Three lower bounds compared for a well between two plateaus

(a) A particle on the line has H = −d²/dx² + V with V = 20 tanh⁴x + (1/2) tanh³x (ħ²/2m = 1). E₀ is its lowest energy. Bound E₀ by a solvable potential, by a factorization and by Temple's inequality.
(b) As in (a), with V = 20 tanh⁴x + tanh³x.

Bounds are rounded outwards (lower ones down, upper ones up), and energy variances are rounded up. Gaps, percentages and ratios of misses come from the rounded numbers as printed.

(a) Put t = tanh x ∈ (−1, 1), so that t′ = 1 − t² and V = 20t⁴ + t³/2, which tends to 39/2 on the left and 41/2 on the right.

The Rosen–Morse potential V₀ = 6t² has levels eₙ = 6 − (2 − n)² while 2 − n > 0, and a continuum from 6. Since
  V − V₀ + 1/2 = 20t⁴ + t³/2 − 6t² + 1/2 = (t + 2/5)²[20(t − 31/80)² + 187/1600] + (2/25)(t − 1/10)² ≥ 0
min–max gives E₀ ≥ 2 − 1/2 = 3/2.

For real W(x), integrating ‖ψ′ + Wψ‖² by parts gives H = A†A + U, with A = d/dx + W and U = V + W′ − W². As A†A ≥ 0, E₀ ≥ inf U, and a number lies under U if the difference can be written with no negative term. With W = bt³ + at, U = −b²t⁶ + (−2ab − 3b + 20)t⁴ + t³/2 + (−a² − a + 3b)t² + a, and inf U is largest near a = 2.17 and b = 2.00. For W = 2t³ + 17t/8,
  W′ = −6t⁴ + 31t²/8 + 17/8 and W² = 4t⁶ + 17t⁴/2 + 289t²/64
  U = −4t⁶ + 11t⁴/2 + t³/2 − 41t²/64 + 17/8
  U − 25/12 = −4t⁶ + 11t⁴/2 + t³/2 − 41t²/64 + 1/24 = (t − 1/4)²[(t + 3/10)²[(t + 1)(22/5 − 4t) + 47/100] + (21t/500 + 11691/230000)] + (27/368)(t + 7/18)² ≥ 0
so E₀ ≥ 25/12 > 2.083.

Let E₁ be the bottom of the rest of the spectrum. The Rosen–Morse potential V₀ = 12t² has levels eₙ = 12 − (3 − n)² while 3 − n > 0, and a continuum from 12. Since
  V − V₀ + 2 = 20t⁴ + t³/2 − 12t² + 2 = 20(t² + t/80 − 3/10)² + (t + 1)(49/320 − t/320) + 3/64 ≥ 0
min–max gives E₁ ≥ 8 − 2 = 6. If E₁ ≥ ρ, then (H − E₀)(H − ρ) ≥ 0, so a state of mean energy η < ρ and variance σ² gives Temple's bounds η − σ²/(ρ − η) ≤ E₀ ≤ η.

For ψ = φ = sech³x, (H − 3)ψ = (20t⁴ + t³/2 − 12t²)φ. Averaging over the normalized φ², (n + 6)⟨tⁿ⁺¹⟩ = n⟨tⁿ⁻¹⟩, so ⟨t²⟩ = 1/7, ⟨t³⟩ = 0, ⟨t⁴⟩ = 1/21, ⟨t⁵⟩ = 0, ⟨t⁶⟩ = 5/231, ⟨t⁷⟩ = 0 and ⟨t⁸⟩ = 5/429. Then
  (ψ, (H − 3)ψ) = ⟨20t⁴ + t³/2 − 12t²⟩ = 20/21 − 12/7 = −16/21
  ‖(H − 3)ψ‖² = ⟨400t⁸ + 20t⁷ − 1919t⁶/4 − 12t⁵ + 144t⁴⟩ = 2000/429 − 9595/924 + 48/7 = 13633/12012
so η = 3 − 16/21 = 47/21 and σ² = 13633/12012 − (16/21)² < 0.555. Thus E₀ ≥ 47/21 − 0.555/(6 − 47/21) > 2.090.

So 2.090 ≤ E₀ ≤ 2.239, a gap of 6.7% of the zero-point energy. Numerically (uncertified) E₀ ≈ 2.2120. On the same scale the lower bounds 1.500, 2.083 and 2.090 miss it by 32%, 5.8% and 5.5%, and the upper by 1.2%.

(b) Put t = tanh x ∈ (−1, 1), so that t′ = 1 − t² and V = 20t⁴ + t³, which tends to 19 on the left and 21 on the right.

The Rosen–Morse potential V₀ = 6t² has levels eₙ = 6 − (2 − n)² while 2 − n > 0, and a continuum from 6. Since
  V − V₀ + 3/5 = 20t⁴ + t³ − 6t² + 3/5 = 20(t² + t/40 − 1/6)² + (157/240)(t + 20/157)² + 239/7065 ≥ 0
min–max gives E₀ ≥ 2 − 3/5 = 7/5.

With W = bt³ + at, U = −b²t⁶ + (−2ab − 3b + 20)t⁴ + t³ + (−a² − a + 3b)t² + a, and inf U is largest near a = 2.13 and b = 1.98. For W = 2t³ + 21t/10,
  W′ = −6t⁴ + 39t²/10 + 21/10 and W² = 4t⁶ + 42t⁴/5 + 441t²/100
  U = −4t⁶ + 28t⁴/5 + t³ − 51t²/100 + 21/10
  U − 1502/729 = −4t⁶ + 28t⁴/5 + t³ − 51t²/100 + 289/7290 = (t + 1/3)²[(t + 1)[(t − 1/5)²(61/15 − 4t) + (t − 23/75)² + 43/16875] + 79/810] + 233t²/2700 ≥ 0
so E₀ ≥ 1502/729 > 2.060.

The Rosen–Morse potential V₀ = 63t²/4 has levels eₙ = 63/4 − (7/2 − n)² while 7/2 − n > 0, and a continuum from 63/4. Since
  V − V₀ + 27/8 = 20t⁴ + t³ − 63t²/4 + 27/8 = 20(t² + t/40 − 2/5)² + (19/80)(t + 16/19)² + 1/152 ≥ 0
min–max gives E₁ ≥ 19/2 − 27/8 = 49/8.

For ψ = φ = sech³x, (H − 3)ψ = (20t⁴ + t³ − 12t²)φ. Averaging over the normalized φ², (n + 6)⟨tⁿ⁺¹⟩ = n⟨tⁿ⁻¹⟩, so ⟨t²⟩ = 1/7, ⟨t³⟩ = 0, ⟨t⁴⟩ = 1/21, ⟨t⁵⟩ = 0, ⟨t⁶⟩ = 5/231, ⟨t⁷⟩ = 0 and ⟨t⁸⟩ = 5/429. Then
  (ψ, (H − 3)ψ) = ⟨20t⁴ + t³ − 12t²⟩ = 20/21 − 12/7 = −16/21
  ‖(H − 3)ψ‖² = ⟨400t⁸ + 40t⁷ − 479t⁶ − 24t⁵ + 144t⁴⟩ = 2000/429 − 2395/231 + 48/7 = 3457/3003
so η = 3 − 16/21 = 47/21 and σ² = 3457/3003 − (16/21)² < 0.571. Thus E₀ ≥ 47/21 − 0.571/(49/8 − 47/21) > 2.091.

So 2.091 ≤ E₀ ≤ 2.239, a gap of 6.7% of the zero-point energy (2.21). Numerically (uncertified) E₀ ≈ 2.2094. On the same scale the lower bounds 1.400, 2.060 and 2.091 miss it by 37%, 6.8% and 5.4%, and the upper by 1.3%. Here Temple's inequality comes 0.1494/0.1184 ≈ 1.3 times closer than the factorization.